A one-dimensional mixture of two Bose gases and one Fermi gas with contact repulsion

Spinless particles fill an infinite line, with ħ = 1, total density 1 and pair potentials λc δ(x − x′). We bound the ground-state energy per particle, E, at λ = 0.05, 0.2, 0.5 and 2.

Species | Density | Mass | c with A | c with B | c with C
A (boson) | 0.2 | 1 | 3 | 3 | 3
B (boson) | 0.5 | 1 | 3 | 8 | 8
C (fermion) | 0.3 | 1 | 3 | 8 | –

Bounds on E and e(γ) are rounded outwards (lower ones down, upper ones up). Gaps come from the printed numbers.

A Lieb–Liniger gas of density n, inverse mass μ and coupling g has the energy density μn³e(γ)/2, with γ = g/(μn). Here e rises from γ at weak coupling to π²/3, and is enclosed from its integral equation, at the unrounded γ. The lowest state of any symmetry is bosonic, so this is a lower bound for any set of species that share μ and g. Split H into such pieces, where the μ's of those that hold a species add to at most its 1/mass, and the g's of those that hold a pair to at most its λc. The pieces' energies add to a lower bound. Like fermions never meet, so their coupling counts as ∞.

λ | Piece | n | μ | g | γ | e(γ) ≥ | Energy
0.05 | ABC | 1 | 0.22 | 0.15 | 0.682 | 0.47258 | 0.05198
0.05 | BC | 0.8 | 0.29 | 0.25 | 1.08 | 0.67655 | 0.05023
0.05 | C | 0.3 | 0.49 | ∞ | ∞ | 3.2898 | 0.02176
So E ≥ 0.123.
0.2 | ABC | 1 | 0.46 | 0.6 | 1.30 | 0.7797 | 0.1793
0.2 | BC | 0.8 | 0.538 | 1 | 2.32 | 1.157 | 0.1594
0.2 | C | 0.3 | 0.002 | ∞ | ∞ | 3.289 | 0.0001
So E ≥ 0.338.
0.5 | ABC | 1 | 0.49 | 1.5 | 3.06 | 1.368 | 0.3352
0.5 | BC | 0.8 | 0.509 | 2.5 | 6.14 | 1.937 | 0.2524
0.5 | C | 0.3 | 0.001 | ∞ | ∞ | 3.289 | 0.00004
So E ≥ 0.587.
2 | ABC | 1 | 0.72 | 6 | 8.33 | 2.177 | 0.7837
2 | BC | 0.8 | 0.28 | 10 | 44.6 | 3.014 | 0.2160
So E ≥ 0.999.

From above, a group of species shares one Lieb–Liniger wavefunction, with μ averaged over its particles and g over its pairs. Groups that overlap are independent, and add the mean field λc n n′ for each two of their species. Separate domains divide the line; n is then the density inside one, and its energy is weighted by its share.

λ | Group | Domain (share) | n | μ | g | γ | e(γ) ≤ | Energy
0.05 | A | 1 (1) | 0.2 | 1 | 0.15 | 0.750 | 0.51027 | 0.00204
0.05 | B | 1 (1) | 0.5 | 1 | 0.4 | 0.800 | 0.53715 | 0.03357
0.05 | C | 1 (1) | 0.3 | 1 | ∞ | ∞ | 3.2899 | 0.04441
Mean field adds 0.08400, so E ≤ 0.165.
0.2 | A | 1 (1) | 0.2 | 1 | 0.6 | 3.00 | 1.353 | 0.0054
0.2 | B | 1 (1) | 0.5 | 1 | 1.6 | 3.20 | 1.404 | 0.0878
0.2 | C | 1 (1) | 0.3 | 1 | ∞ | ∞ | 3.290 | 0.0444
Mean field adds 0.3360, so E ≤ 0.474.
0.5 | A | 1 (0.5) | 0.4 | 1 | 1.5 | 3.75 | 1.532 | 0.0245
0.5 | C | 1 (0.5) | 0.6 | 1 | ∞ | ∞ | 3.290 | 0.1777
0.5 | B | 2 (0.5) | 1 | 1 | 4 | 4.00 | 1.585 | 0.3963
Mean field adds 0.1800, so E ≤ 0.779.
2 | AB | 1 (0.66) | 35/33 | 1 | 544/49 | 10.5 | 2.343 | 0.9225
2 | C | 2 (0.34) | 15/17 | 1 | ∞ | ∞ | 3.290 | 0.3842
So E ≤ 1.307.

Method | λ = 0.05 | λ = 0.2 | λ = 0.5 | λ = 2
E ≥, pieces of one species (0.02 s per λ) | 0.080 | 0.137 | 0.186 | 0.238
E ≥, pieces of up to two species (0.05 s) | 0.110 | 0.277 | 0.461 | 0.708
E ≥, pieces of up to three species (0.08 s) | 0.123 | 0.338 | 0.587 | 0.999
E ≤, all independent | 0.165 | 0.474 | 1.027 | 3.599
E ≤, one group | 1.645 | 1.645 | 1.645 | 1.645
E ≤, all apart | 0.283 | 0.569 | 0.860 | 1.308
E ≤, best grouping | 0.165 | 0.474 | 0.779 | 1.307
best gap/upper bound | 25% | 29% | 25% | 24%